An electron in a hexagonal nanocrystal with 19 facets

In nm, the crystal is cut out by z ≥ −2, x ≤ 2, x + z ≤ 3 and 2x − z ≤ 5, with their images under rotations by 60° about z. Bound the lowest eigenvalue λ of the continuum −∇² with hard walls, and the confinement energy 38.1λ/m meV for an effective mass of m = 0.067 electron masses.

Bounds are rounded outwards (lower ones down, upper ones up). Gaps, percentages and energies in meV come from the printed bounds.

facet | copies | corners | area | distance from (0, 0, 0) | copies×area/distance
z = −2 | 1 | (−3/2, −√3/2, −2), (0, −√3, −2), (3/2, −√3/2, −2), (3/2, √3/2, −2), (0, √3, −2), (−3/2, √3/2, −2) | 9√3/2 | 2 | 9√3/4
x = 2 | 6 | (2, −2√3/3, −1), (2, 2√3/3, −1), (2, 2√3/3, 1), (2, −2√3/3, 1) | 8√3/3 | 2 | 8√3
x + z = 3 | 6 | (2, −2√3/3, 1), (2, 2√3/3, 1), (0, 0, 3) | 4√6/3 | 3√2/2 | 16√3/3
2x − z = 5 | 6 | (3/2, −√3/2, −2), (3/2, √3/2, −2), (2, 2√3/3, −1), (2, −2√3/3, −1) | 7√15/12 | √5 | 7√3/2

The volume is 3√3 + 32√3/3 + 8√3 + 35√3/6 = 55√3/2, and a ball of that volume has a lower level (Faber–Krahn), so λ ≥ 1.951. A trial state that is constant on scaled copies of the surface gives λ ≤ π²Σ(area/distance)/(3×volume) ≈ π²×33.053/(3×47.631), at most 2.283.

The section at height z has the area S = 25√3/2 + 5√3 z + √3 z²/2 for −2 ≤ z ≤ −1, 8√3 for −1 ≤ z ≤ 1 and 18√3 − 12√3 z + 2√3 z² for 1 ≤ z ≤ 3. By Faber–Krahn in the plane it costs at least V = (2.4048255…)²π/S, so the lowest level of −f″ + Vf is a lower bound. With each slab's least V, integrate −f″ + Vf = 1.88f downwards from f(3) = 0:

down to z | largest S | V ≥ | −f′/f
2.75 | 0.2165 | 83.9 | 9.25
2.5 | 0.8660 | 20.9 | 4.73
2.25 | 1.949 | 9.32 | 3.13
2 | 3.464 | 5.24 | 2.26
1.75 | 5.413 | 3.35 | 1.69
1.5 | 7.794 | 2.33 | 1.27
1.25 | 10.61 | 1.71 | 0.931
1 | 13.86 | 1.31 | 0.637
0.75 | 13.86 | 1.31 | 0.424
0.5 | 13.86 | 1.31 | 0.253
0.25 | 13.86 | 1.31 | 0.102
0 | 13.86 | 1.31 | −0.041
−0.25 | 13.86 | 1.31 | −0.187
−0.5 | 13.86 | 1.31 | −0.348
−0.75 | 13.86 | 1.31 | −0.540
−1 | 13.86 | 1.31 | −0.792
−1.25 | 13.86 | 1.31 | −1.17
−1.5 | 12.18 | 1.49 | −1.80
−1.75 | 10.61 | 1.71 | −3.36
−2 | 9.147 | 1.98 | −21

With no node, λ ≥ 1.88. Among states even under x → −x and y → −y, Liu's Crouzeix–Raviart bound (11774 faces) puts the first two levels above 1.89 and 3.46. Given the second, Lehmann–Goerisch turns each Ritz upper bound into a lower one, here with polynomials on 40 tetrahedra:

degree | functions | lower | upper | gap/upper | time
2 | 45 | 1.93 | 2.12 | 9.0% | 10 ms
3 | 160 | 2.0334 | 2.0395 | 0.30% | 20 ms
4 | 390 | 2.0362 | 2.0379 | 0.083% | 50 ms
6 | 1355 | 2.03712 | 2.03738 | 0.013% | 0.2 s

With 2.03712 ≤ λ ≤ 2.03738, the energy is 1158.42 to 1158.57 meV, of which Faber–Krahn proves 96% and the slices 92%. The lowest level that is odd under x → −x lies in [4.210, 4.222], by the same method, so it is 1235.4 to 1242.5 meV higher.